C–H stretches of (E)-prop-2-en-1-imine with 3 quanta

In (E)-prop-2-en-1-imine (SMILES [H]/N=C/C=C), with the dihedral N–C–C–C near 180°, take 2 C–H bonds that share their C atom, namely those of the CH₂ group, and no other motion. With Δrᵢ a bond's extension and Morse parameters a = (1.91, 1.92) Å⁻¹, let xᵢ = aᵢΔrᵢ ∈ ℝ, pᵢ = −i∂/∂xᵢ and yᵢ = 1 − exp(−xᵢ). Masses, angles and B3LYP/def2-SVP force constants, rounded, give in cm⁻¹

H = 66.1p₁² + 66.8p₂² − 4.66p₁p₂ + 38900y₁² + 37800y₂² + 120y₁y₂.

With eigenvalues E₀ ≤ E₁ ≤ … counted by multiplicity, enclose the cluster E₆ to E₉, in which the bonds share 3 quanta. All claims are about this model, not about experiment.

Bounds, including derived ones and the highest Ritz value, are rounded outwards (lower ones down, upper ones up), and the fraction paid for each cross term is rounded up. Percentages come from the printed numbers.

Uncoupled, the Morse levels are 3207.048(v + ½) − 66.1(v + ½)² for bond 1 and 3178.075(v + ½) − 66.8(v + ½)² for bond 2. In products of those states the cluster's diagonal energies are 11987.6 for |30⟩; 12222.1 for |21⟩; 12190.3 for |12⟩; 11892.3 for |03⟩. Moving one quantum gives elements such as ⟨30|H|21⟩ = −81.1, ⟨21|H|12⟩ = −93.7 and ⟨12|H|03⟩ = −81.0; for harmonic bonds 1 and 2 with a single quantum it would be −2.33·24.02 + 60/24.02 = −53.5, where 24.02 is the geometric mean of √(38900/66.1) and √(37800/66.8). The eigenvalues of this block are the usual local-mode estimate, and are not bounds.

To count levels, pay for each cross term out of its two squares (2|ab| ≤ a² + b²). That leaves 0.964 of the pᵢ² terms and 0.998 of the yᵢ² terms, so H is at least a sum of Morse oscillators with levels 3145.642(v + ½) − 63.7204(v + ½)² for bond 1 and 3117.223(v + ½) − 64.3952(v + ½)² for bond 2. It gives E₆ ≥ 11678.3, which is 189 too low. But it has just 10 states with at most 3 quanta, and the lowest of the others, |04⟩, proves E₁₀ ≥ 14280.3.

That is 1962 above the highest Ritz value in those 10 products, 12318.80, so Temple's inequality, with that Ritz vector's variance, gives E₉ ≥ 12310.44. For the other levels it would divide by spacings inside the cluster. Lehmann's method needs only the outer gap: if (H − λ)(H − 14280.3) is negative on a j-dimensional space, then E_(10−j) > λ. The table gives the distance between Lehmann's and Ritz's bounds before rounding (but with their floating-point margins), for three levels and for the widest in the cluster, which is also given relative to the cluster's spread of 449.

quanta in the basis | functions | E₀ | E₆ | E₉ | widest | widest/spread | time
≤ 3 | 10 | 0.0018 | 5.2 | 8.3 | 8.8 | 2.0% | 20 ms
≤ 5 | 21 | 1.6×10⁻⁵ | 0.94 | 0.50 | 1.3 | 0.29% | 20 ms
≤ 7 | 36 | 5.1×10⁻⁷ | 0.018 | 0.011 | 0.020 | 0.0045% | 40 ms
≤ 9 | 55 | 1.7×10⁻⁷ | 0.00062 | 0.00040 | 0.00062 | 0.00014% | 50 ms

The best enclosures are 3158.86784 ≤ E₀ ≤ 3158.86785 and the following. The last column is the Ritz state's weight on products with all quanta in one bond, uncertified.

level | enclosure | block's eigenvalue | which is | weight
E₆ | [11867.1029, 11867.1036] | 11869.03 | too high | 0.92
E₇ | [11957.4246, 11957.4253] | 11959.42 | too high | 0.89
E₈ | [12143.6823, 12143.6830] | 12146.06 | too high | 0.15
E₉ | [12315.8304, 12315.8309] | 12317.87 | too high | 0.04

The same calculation encloses the lower clusters. The lowest 2 levels of a cluster span [104.83, 104.84] with 1 quantum, [76.694, 76.695] with 2 and [90.321, 90.323] with 3.

Gaps and ratios use the printed bounds unless stated. Intermediate decimals and uncertified values are each rounded from full precision.